Three-spin clusters in a Heisenberg magnet on a sawtooth ring of four triangles

Site i has spin sᵢ and spin vector Sᵢ (ħ = 1). Enclose the lowest eigenvalue E₀ of
  (a) H = S₁·S₂ + 4S₁·S₃ + 4S₁·S₇ + S₁·S₈ + S₂·S₃ + S₃·S₄ + 4S₃·S₅ + S₄·S₅ + S₅·S₆ + 4S₅·S₇ + S₆·S₇ + S₇·S₈, with all spins 1/2
  (b) H = 5S₁·S₂ + 2S₁·S₃ + 2S₁·S₇ + 5S₁·S₈ + 5S₂·S₃ + 5S₃·S₄ + 2S₃·S₅ + 5S₄·S₅ + 5S₅·S₆ + 2S₅·S₇ + 5S₆·S₇ + 5S₇·S₈, with all spins 1/2

(a) Giving each term its own lowest eigenvalue, E₀ ≥ −18. On the doublets of three spins ½, the swaps 2Sᵢ·Sⱼ + ½ act as reflections in mirrors 60° apart. So a cluster with couplings u, v, w has the levels −(u + v + w)/4 ± R/2, with R² = u² + v² + w² − uv − uw − vw, and a quartet at (u + v + w)/4. Split H into these parts:
  S₁·S₂ + S₁·S₃ + S₂·S₃ has R² = 1 + 1 + 1 − 1 − 1 − 1 = 0, minimum −3/4
  3S₁·S₃ + 3S₃·S₅ has R² = 9 + 9 − 9 = 9, minimum −3
  3S₁·S₇ + 3S₅·S₇ has R² = 9, minimum −3
  S₁·S₇ + S₁·S₈ + S₇·S₈ has R² = 0, minimum −3/4
  S₃·S₄ + S₃·S₅ + S₄·S₅ has R² = 0, minimum −3/4
  S₅·S₆ + S₅·S₇ + S₆·S₇ has R² = 0, minimum −3/4
The shared terms add up: 1 + 3 = 4 for S₁·S₃; 3 + 1 = 4 for S₃·S₅, S₁·S₇, S₅·S₇. So E₀ ≥ −9.

For an upper bound, take the state with
  S₃ + S₇ (spin 1) and S₁ + S₅ (spin 1) coupled to spin 0, with scalar product −2
  S₂ᶻ = S₄ᶻ = S₆ᶻ = S₈ᶻ = 1/2
In a group of sites at its largest spin p, Sᵢ acts as sᵢ/p times the group's spin, and an inner bond gives sᵢsⱼ. A bond between separate factors of the state gives ⟨Sᵢᶻ⟩⟨Sⱼᶻ⟩. This gives ⟨H⟩ = 4·(−1/2) + 4·(−1/2) + 4·(−1/2) + 4·(−1/2) = −8.

Hence −9 ≤ E₀ ≤ −8, a gap of 13% of the trial energy's depth below the spectrum's mean (at 0). Numerically (uncertified) E₀ ≈ −8.1401, so the lower bound has 86% of the slack.

(b) Term by term, E₀ ≥ −36. Split H into these parts:
  2S₁·S₂ + 2S₁·S₃ + 2S₂·S₃ has R² = 4 + 4 + 4 − 4 − 4 − 4 = 0, minimum −3/2
  3S₁·S₂ + 3S₁·S₈ has R² = 9, minimum −3
  2S₁·S₇ + 2S₁·S₈ + 2S₇·S₈ has R² = 0, minimum −3/2
  3S₂·S₃ + 3S₃·S₄ has R² = 9, minimum −3
  2S₃·S₄ + 2S₃·S₅ + 2S₄·S₅ has R² = 0, minimum −3/2
  3S₄·S₅ + 3S₅·S₆ has R² = 9, minimum −3
  2S₅·S₆ + 2S₅·S₇ + 2S₆·S₇ has R² = 0, minimum −3/2
  3S₆·S₇ + 3S₇·S₈ has R² = 9, minimum −3
Here 2 + 3 = 5 for S₁·S₂, S₂·S₃, S₇·S₈, S₄·S₅, S₆·S₇; 3 + 2 = 5 for S₁·S₈, S₃·S₄, S₅·S₆. So E₀ ≥ −18.

For an upper bound, take a − b, where a = (1,2)(3,4)(5,6)(7,8), b = (1,8)(2,3)(4,5)(6,7) are products of singlets (↑↓ − ↓↑)/√2. Between two of them, Sᵢ·Sⱼ is −3/4 or 3/4 times the overlap if their bonds link i to j in an odd or even number of steps, and otherwise 0. So
  ⟨a|H|a⟩ = (3/4)(−5 − 5 − 5 − 5) = −15
  ⟨a|b⟩ = −1/8, ⟨a|H|b⟩ = (−3/32)(−5 + 2 + 2 − 5 − 5 − 5 + 2 − 5 − 5 + 2 − 5 − 5) = 3
  ⟨b|H|b⟩ = (3/4)(−5 − 5 − 5 − 5) = −15
and ⟨H⟩ = [−15 − 2·3 − 15]/[1 − 2·(−1/8) + 1] = −16.

Hence −18 ≤ E₀ ≤ −16, a gap of 13% of the trial energy's depth below the spectrum's mean (at 0). Numerically E₀ ≈ −16.7537, so the lower bound has 62% of the slack.